The zero-point energy of springs on a graph of six sites and eight bonds

Each site has a position x and a momentum p = −i∂/∂x. Enclose the lowest eigenvalue E₀ of
  (a) 2H = Σ pᵢ² + 4x₁² + 4x₂² + 4x₃² + 4x₄² + 2x₅² + 2x₆² + (x₁ − x₂)² + (x₂ − x₃)² + (x₂ − x₄)² + (x₃ − x₄)² + 4(x₃ − x₅)² + 4(x₃ − x₆)² + 4(x₄ − x₅)² + 4(x₄ − x₆)²
  (b) 2H = Σ pᵢ² + x₁² + x₂² + x₃² + x₄² + x₅² + x₆² + (x₁ − x₂)² + (x₂ − x₃)² + (x₂ − x₄)² + (x₃ − x₄)² + 4(x₃ − x₅)² + 4(x₃ − x₆)² + 4(x₄ − x₅)² + 4(x₄ − x₆)²

Bounds are rounded outwards (lower ones down, upper ones up), and the rounded matrix W has its diagonal lowered where the proof needs it. Percentages come from the rounded numbers as printed.

(a) The potential is xᵀKx/2, with K = [[5, −1, 0, 0, 0, 0], [−1, 7, −1, −1, 0, 0], [0, −1, 14, −1, −4, −4], [0, −1, −1, 14, −4, −4], [0, 0, −4, −4, 10, 0], [0, 0, −4, −4, 0, 10]]. Dropping the springs gives E₀ ≥ 4 + √2 ≥ 5.4142, and a product of Gaussians gives E₀ ≤ ½Σ√Kᵢᵢ = √5/2 + √7/2 + √10 + √14 ≤ 9.3449. The exact answer is ½ tr √K, so let W be a rounded, symmetric √K. With A = ∇ + Wx and R = K − W², 2H = A†·A + ΣWᵢᵢ + xᵀRx. If R is diagonally dominant then R ⪰ 0, and ½ tr W is a lower bound. The energy of the state exp(−xᵀWx/2) exceeds that by ¼ tr(RW⁻¹), which is at most (tr R)/(4w) if W ⪰ w > 0.

Keeping only the diagonal and the bonds, take W = [[2.1, −0.2, 0, 0, 0, 0], [−0.2, 2.4, −0.2, −0.2, 0, 0], [0, −0.2, 3.4, −0.3, −0.6, −0.6], [0, −0.2, −0.3, 3.4, −0.6, −0.6], [0, 0, −0.6, −0.6, 2.6, 0], [0, 0, −0.6, −0.6, 0, 2.6]].
Then R = [[0.55, −0.1, −0.04, −0.04, 0, 0], [−0.1, 1.12, 0.1, 0.1, −0.24, −0.24], [−0.04, 0.1, 1.59, 0.28, −0.58, −0.58], [−0.04, 0.1, 0.28, 1.59, −0.58, −0.58], [0, −0.24, −0.58, −0.58, 2.52, −0.72], [0, −0.24, −0.58, −0.58, −0.72, 2.52]], whose diagonal dominates by 0.37, 0.34, 0.01, 0.01, 0.4, 0.4. So E₀ ≥ 8.25. Gershgorin's discs give w = 1.4, and E₀ ≤ 8.25 + 9.89/(4·1.4) = 5609/560 ≤ 10.0161, which does not improve on the earlier upper bound.

Take W = [[2.18, −0.2, 0, 0, 0, 0], [−0.2, 2.6, −0.18, −0.18, −0.04, −0.04], [0, −0.18, 3.58, −0.26, −0.64, −0.64], [0, −0.18, −0.26, 3.58, −0.64, −0.64], [0, −0.04, −0.64, −0.64, 3, −0.14], [0, −0.04, −0.64, −0.64, −0.14, 3]].
Then R = [[0.2076, −0.044, −0.036, −0.036, −0.008, −0.008], [−0.044, 0.132, 0.0144, 0.0144, −0.012, −0.012], [−0.036, 0.0144, 0.2644, 0.01, −0.052, −0.052], [−0.036, 0.0144, 0.01, 0.2644, −0.052, −0.052], [−0.008, −0.012, −0.052, −0.052, 0.1596, 0.0192], [−0.008, −0.012, −0.052, −0.052, 0.0192, 0.1596]], whose diagonal dominates by 0.0756, 0.0352, 0.1, 0.1, 0.0164, 0.0164. So E₀ ≥ 8.97. Gershgorin's discs give w = 1.54, and E₀ ≤ 8.97 + 1.1876/(4·1.54) ≤ 9.1628.

Hence 8.97 ≤ E₀ ≤ 9.1628, a gap of 5.1% of the upper bound on what the springs add (9.1628 − 5.4142 = 3.7486). Numerically (uncertified) E₀ ≈ 9.0688, so the lower bound has 51% of the slack.

(b) Now K = [[2, −1, 0, 0, 0, 0], [−1, 4, −1, −1, 0, 0], [0, −1, 11, −1, −4, −4], [0, −1, −1, 11, −4, −4], [0, 0, −4, −4, 9, 0], [0, 0, −4, −4, 0, 9]]. Without springs, E₀ ≥ 3, and a product of Gaussians gives E₀ ≤ ½Σ√Kᵢᵢ = 4 + √2/2 + √11 ≤ 8.0238.

Keeping only the diagonal and the bonds, take W = [[1.2, −0.3, 0, 0, 0, 0], [−0.3, 1.6, −0.2, −0.2, 0, 0], [0, −0.2, 2.9, −0.4, −0.8, −0.8], [0, −0.2, −0.4, 2.9, −0.8, −0.8], [0, 0, −0.8, −0.8, 2.4, 0], [0, 0, −0.8, −0.8, 0, 2.4]].
Then R = [[0.47, −0.16, −0.06, −0.06, 0, 0], [−0.16, 1.27, −0.18, −0.18, −0.32, −0.32], [−0.06, −0.18, 1.11, 0, −0.08, −0.08], [−0.06, −0.18, 0, 1.11, −0.08, −0.08], [0, −0.32, −0.08, −0.08, 1.96, −1.28], [0, −0.32, −0.08, −0.08, −1.28, 1.96]], whose diagonal dominates by 0.19, 0.11, 0.71, 0.71, 0.2, 0.2. So E₀ ≥ 6.7. Gershgorin's discs give w = 0.7, and E₀ ≤ 6.7 + 7.88/(4·0.7) = 333/35 ≤ 9.5143, which does not improve on the earlier upper bound.

Take W = [[1.32, −0.3, −0.02, −0.02, −0.02, −0.02], [−0.3, 1.92, −0.24, −0.24, −0.08, −0.08], [−0.02, −0.24, 3.08, −0.36, −0.76, −0.76], [−0.02, −0.24, −0.36, 3.08, −0.76, −0.76], [−0.02, −0.08, −0.76, −0.76, 2.76, −0.2], [−0.02, −0.08, −0.76, −0.76, −0.2, 2.76]].
Then R = [[0.166, −0.0408, −0.0216, −0.0216, 0.0232, 0.0232], [−0.0408, 0.0956, −0.014, −0.014, −0.0124, −0.0124], [−0.0216, −0.014, 0.1708, 0.0044, −0.0068, −0.0068], [−0.0216, −0.014, 0.0044, 0.1708, −0.0068, −0.0068], [0.0232, −0.0124, −0.0068, −0.0068, 0.1804, −0.058], [0.0232, −0.0124, −0.0068, −0.0068, −0.058, 0.1804]], whose diagonal dominates by 0.0356, 0.002, 0.1172, 0.1172, 0.0732, 0.0732. So E₀ ≥ 7.46. Gershgorin's discs give w = 0.94, and E₀ ≤ 7.46 + 0.964/(4·0.94) ≤ 7.7164.

Hence 7.46 ≤ E₀ ≤ 7.7164, a gap of 5.4% of the upper bound on what the springs add (7.7164 − 3 = 4.7164). Numerically E₀ ≈ 7.5734, so the upper bound has 56% of the slack.